Proving the ground-state spin of a seven-site cluster with 14 bonds as the repulsion varies

The seven sites have one orbital each, and the 14 bonds are 1–2–…–7, 1–3, 1–4, 1–5, 1–6, 1–7, 2–7, 3–6 and 4–7. The Hamiltonian is H = −t Σ hᵢⱼ + Σ εᵢnᵢ + U Σ nᵢ↑nᵢ↓, where hᵢⱼ = Σσ (c†ᵢσ cⱼσ + h.c.) hops along a bond. Here t = 1, so energies are in units of t. The site energy εᵢ is −3 on sites 3, 4, 6 and 7, and 0 elsewhere.

E(S) is the finite model's lowest energy with eight electrons and total spin S. Which spin is lowest at each point of 6 ≤ U ≤ 16?

Lower bounds are rounded down, intervals where the spin is proved are rounded inwards, and those that contain a crossing outwards. Percentages come from the printed intervals.

The one-electron levels are −6.232, −3 (twice), −2, −0.221, 1 and 1.453, so eight free electrons close a shell below a gap of 1.779. Values on a grid prove nothing in between, but each E is a minimum of functions linear in U, and so is concave. It therefore lies above the chord through any two lower bounds, between their points, and below the straight line ⟨H(U)⟩ of any one trial state, whose slope is that state's number of doubly occupied sites. The lower bounds below come from verified Cholesky factorizations (the numbers of multiplets are 490 for S = 0 and 588 for S = 1; 0.7 s in all), and the lines from the lowest state at each point, rounded upwards.

U | E(0) ≥ | line above E(0) | E(1) ≥ | line above E(1) | other spins ≥
6 | −14.2626 | −24.1055 + 1.6406U | −13.8403 | −23.0726 + 1.5388U | −13.1382
8 | −11.3173 | −22.0338 + 1.3396U | −11.1312 | −20.8742 + 1.2179U | −10.7896
10 | −8.7978 | −20.7752 + 1.1978U | −8.7943 | −20.1096 + 1.1316U | −8.5781
10.1 | −8.6783 | −20.728 + 1.1931U | −8.6813 | −20.082 + 1.1289U | −8.4728
12 | −6.4868 | −19.6583 + 1.0977U | −6.6268 | −19.3628 + 1.0614U | −6.4875
16 | −2.1927 | −19.0787 + 1.0554U | −2.4403 | −19.0077 + 1.0355U | −2.3707

The lines above E(1) from U = 12 and 16 meet at U ≈ 13.71042, at a height of −4.8106. The nearest rival chord, under the other spins, is at −4.7271 there and clears both ends too, so S = 1 on that whole interval. Between U = 10 and 10.1, the chord under E(1) minus the line −20.7752 + 1.1978U above E(0) goes from 0.0029 to −0.00388, which gives S = 0 from 10 up to 10.042. Between U = 12 and 10.1, the chord under E(0) minus the line −19.3628 + 1.0614U above E(1) goes from 0.1392 to −0.03564, which gives S = 1 from 12 down to 10.488. The points were chosen one at a time, each near the middle of a long stretch that was still open. Using every interval's chords and the lines from its two ends, they decide this much:

point added | proved | share of the range left open
6 and 16 | S = 0 on (6, 6.84); S = 1 on (14.56, 16) | 77%
12 | S = 0 on (6, 6.96); S = 1 on (11.41, 16) | 45%
10 | S = 0 on (6, 7.11) and (9.96, 10.02); S = 1 on (10.18, 16) | 30%
8 | S = 0 on (6, 10.02); S = 1 on (10.18, 16) | 1.6%
10.1 | S = 0 on (6, 10.042); S = 1 on (10.067, 16) | 0.25%

The singlet and the triplet cross somewhere in 10.042 ≤ U ≤ 10.067. At U = 10.1 their lines' slopes are 1.1931 and 1.1289, so raising U favours the triplet.